Four electrons in a row of four wells, in one dimension

Four electrons (ħ = m = 1) move in the continuum on the whole line, in the potential v(x) = −6/cosh²(x + 4.5) − 7/cosh²(x + 1.5) − 7/cosh²(x − 1.5) − 6/cosh²(x − 4.5). They have the softened Coulomb repulsion w(r) = 1/√(r² + 0.25). E is the lowest singlet, and E′ the lowest triplet.

Bounds, including those on v, orbital energies and Onsager's cost, are rounded outwards (lower ones down, upper ones up). Gaps and the percentage recovered come from the printed numbers.

Cutting the line at ±8 with Neumann conditions can only lower E, and v ≥ −0.022 outside. With one, two, three or four electrons out there, their repulsion dropped and the rest bounded as below, the energy is at least −14.849 − 0.022 = −14.871, −10.755 − 2 × 0.022 = −10.799, −5.564 − 3 × 0.022 = −5.630 or −4 × 0.022 = −0.088. So a lower bound for |x| < 8 holds on the whole line, up to −14.871.

Inside the cuts, orbitals 1 to 4 have energies of at least −5.564, −5.534, −4.609, −4.609. Dropping w gives E ≥ −2 × 5.564 − 2 × 5.534 = −22.196.

Onsager: w is positive definite, so the four electrons with countercharges 0.6, 1.1, 1.1 and 0.6 at −4.5, −1.5, 1.5 and 4.5 have energy ≥ 0, self-terms included. In place of their repulsion, v gains 0.6w(|x + 4.5|) + 1.1w(|x + 1.5|) + 1.1w(|x − 1.5|) + 0.6w(|x − 4.5|), at a cost of ½(4 + 0.6² + 1.1² + 1.1² + 0.6²)w(0) + 2.53w(3) + 1.32w(6) + 0.36w(9) ≤ 8.232. The new levels inside the cuts give E ≥ −2 × 3.123 − 2 × 3.080 − 8.232 = −20.638, recovering 46% of w's effect (about 3.37).

A preliminary trial state gives E ≤ −18.82. Bazley's inequality w ≥ P[P(w + c)⁻¹P]⁻¹P − c holds for any projection P and shift c > 0. If P keeps the orbital products with energy under the cutoff −18.82 + 6c, all others stay at or above −18.82, and a finite matrix gives the bound. Projected singly, the pairs in the orbitals (1,1,2,2), even or odd under exchange, would trade means for harmonic means:
pair | number | ⟨w⟩ | 1/⟨1/(w + 0.2)⟩ − 0.2
(1,1) even | 1 | 0.911 | 0.599
(1,2) odd | 3 | 0.914 − 0.569 ≈ 0.345 | 0.335
(1,2) even | 1 | 0.914 + 0.569 ≈ 1.483 | 1.360
(2,2) even | 1 | 0.918 | 0.594
First order is about −22.196 + 0.911 + 3 × 0.345 + 1.483 + 0.918 ≈ −17.849. The cutoff −17.62 keeps 74 singlets and gives −18.837. The best trial state's main configurations in the first eight orbitals have these uncertified weights.
orbitals | energy | in that matrix's lowest state | in the best trial state
(1,2,3,4) | −5.564 − 5.534 − 4.609 − 4.609 = −20.316 | 0.7550 | 0.6531
(1,1,3,3) | −2 × 5.564 − 2 × 4.609 = −20.346 | 0.0571 | 0.0864
(1,1,4,4) | −2 × 5.564 − 2 × 4.609 = −20.346 | 0.0566 | 0.0858
(2,2,4,4) | −2 × 5.534 − 2 × 4.609 = −20.286 | 0.0509 | 0.0766
(2,2,3,3) | −2 × 5.534 − 2 × 4.609 = −20.286 | 0.0504 | 0.0761
(1,1,2,4) | −2 × 5.564 − 5.534 − 4.609 = −21.271 | 0.0142 | 0.0099
(1,2,2,3) | −5.564 − 2 × 5.534 − 4.609 = −21.241 | 0.0128 | 0.0090
all others | – | 0.0030 | 0.0031

Rayleigh–Ritz with walls at ±8 gives upper bounds, and gaps are relative to w's effect, 3.37.
c | cutoff | Neumann states | lower | upper | gap | time
0.2 | −17.62 | 74 | −18.8364 | −18.8275 | 0.26% | 0.16 s
0.5 | −15.82 | 188 | −18.8299 | −18.8283 | 0.047% | 0.26 s
1 | −12.82 | 741 | −18.82886 | −18.82870 | 0.0047% | 0.72 s
So −18.82886 ≤ E ≤ −18.82870. The trial state has ⟨Σw⟩ ≈ 1.50 and largest natural occupations 1.132, 1.111, 0.887, 0.869, with 0.99, 1.01, 1.01 and 0.99 electrons nearest to x = −4.5, −1.5, 1.5 and 4.5.

The same method encloses the other states.
state | bound without w (inside the cuts) | main orbitals and weight | lower | upper | minus E
lowest triplet | −21.271 | (1,1,3,4), 36% | −18.82687 | −18.82675 | [0.00183, 0.00211]
lowest quintet | −20.316 | (1,2,3,4), over 99% | −18.8240818 | −18.8240739 | [0.0046182, 0.0047861]
The ratio of the quintet's excitation energy to the triplet's lies in [2.18, 2.62].

Other repulsions give:
w | E | E′ − E
0.1/√(r² + 0.25) | [−21.7606, −21.7594] | [0.78260, 0.78437]
0.25/√(r² + 0.25) | [−21.1161, −21.1109] | [0.5630, 0.5712]
0.5/√(r² + 0.25) | [−20.054, −20.040] | [0.1972, 0.2190]
1.5/√(r² + 0.25) | [−18.08617, −18.08593] | [0.00041, 0.00092]